Two electrons on a ring with a barrier

Two electrons (ħ = m = 1) move in the continuum on a ring of circumference 6, with −3 ≤ x ≤ 3, in the potential v(x) = 0.2χ[−0.25, 0.25], where χ is 1 on its interval and 0 elsewhere. They have the softened Coulomb repulsion w(r) = 2/√(r² + 1) along the chord r = (6/π)|sin(πΔx/6)|. E is the lowest singlet without flux. What does a flux Φ of half a quantum do?

Bounds, including those on w and one-electron levels, are rounded outwards (lower ones down, upper ones up). Tabulated gaps come from the printed numbers.

The lowest one-electron levels are:
Φ | orbital | free wavenumber | energy to first order in v | certified at least
0 | 1 | 0 | 0 + 0.017 | 0.015
0 | 2, 3 | ±(1/3)π | 0.548 + 0.017 ± 0.016 | 0.549, 0.580
½ | 1, 2 | ±(1/6)π | 0.137 + 0.017 ± 0.016 | 0.137, 0.168
Dropping w gives E ≥ 2 × 0.015 = 0.030, and w ≥ w(6/π) ≥ 0.927 raises that to 0.957.

A preliminary trial state gives E ≤ 1.25. Bazley's inequality w ≥ P[P(w + c)⁻¹P]⁻¹P − c holds for any projection P and shift c > 0. If P keeps the orbital products with energy under the cutoff 1.25 + c, all others stay at or above 1.25, and a finite matrix gives the bound. For the orbitals (1,1) alone, ⟨w⟩ ≈ 1.315 would become 1/0.2333 − 3 ≈ 1.286 at c = 3. The cutoff 4.25 keeps twelve singlets and gives 1.249. The final trial state's main configurations in the first eight orbitals have these uncertified weights.
orbitals | energy | in that matrix's lowest state | in the final trial state
(1,1) | 2 × 0.015 = 0.030 | 0.9292 | 0.9292
(2,2) | 2 × 0.549 = 1.098 | 0.0378 | 0.0378
(3,3) | 2 × 0.580 = 1.160 | 0.0318 | 0.0318
(1,3) | 0.015 + 0.580 = 0.595 | 0.0012 | 0.0012
all others | – | under 0.0005 | under 0.0005

Rayleigh–Ritz gives upper bounds, and gaps are relative to w's effect, 1.22.
c | cutoff | states | lower | upper | gap | time
3 | 4.25 | 12 | 1.24984 | 1.24998 | 0.011% | 30 ms
10 | 11.25 | 38 | 1.2498542 | 1.2498558 | 0.00013% | 30 ms
30 | 31.25 | 94 | 1.2498544 | 1.2498554 | 8.2×10⁻⁵% | 40 ms
At the fixed cutoff 11.25, c = 0.5 gives 1.2498511, c = 5 gives 1.2498537, c = 10 gives 1.2498542 and c = 11 gives only the omitted states' 11.25 − 11 = 0.25. Altogether 1.2498544 ≤ E ≤ 1.2498554. Even without w, the enclosures of the orbital energies would leave a gap of 7.8×10⁻⁷.

The same method encloses the other states.
state | bound without w | main orbitals and weight | lower | upper | minus E
lowest triplet at Φ = 0 | 0.564 | (1,2), 99% | 1.6181885 | 1.6181954 | [0.3683331, 0.3683410]
lowest singlet at Φ = ½ | 0.274 | (1,1), 54% | 1.5114321 | 1.5114328 | [0.2615767, 0.2615784]
lowest triplet at Φ = ½ | 0.305 | (1,2), 99% | 1.3616649 | 1.3616725 | [0.1118095, 0.1118181]
The flux raises the ground state by between 0.1118095 and 0.1118181. The ground state is a singlet at Φ = 0 and a triplet at Φ = ½.

Other repulsions give:
w | ground state at Φ = 0 | at Φ = ½ | shift
0.2/√(r² + 1) | singlet [0.16109, 0.16110] | triplet [0.41274, 0.41276] | [0.25164, 0.25167]
0.5/√(r² + 1) | singlet [0.35266, 0.35267] | triplet [0.57231, 0.57232] | [0.21964, 0.21966]
1/√(r² + 1) | singlet [0.66198, 0.66199] | triplet [0.83692, 0.83693] | [0.17493, 0.17495]
3/√(r² + 1) | singlet [1.80825, 1.80826] | triplet [1.88126, 1.88127] | [0.07300, 0.07302]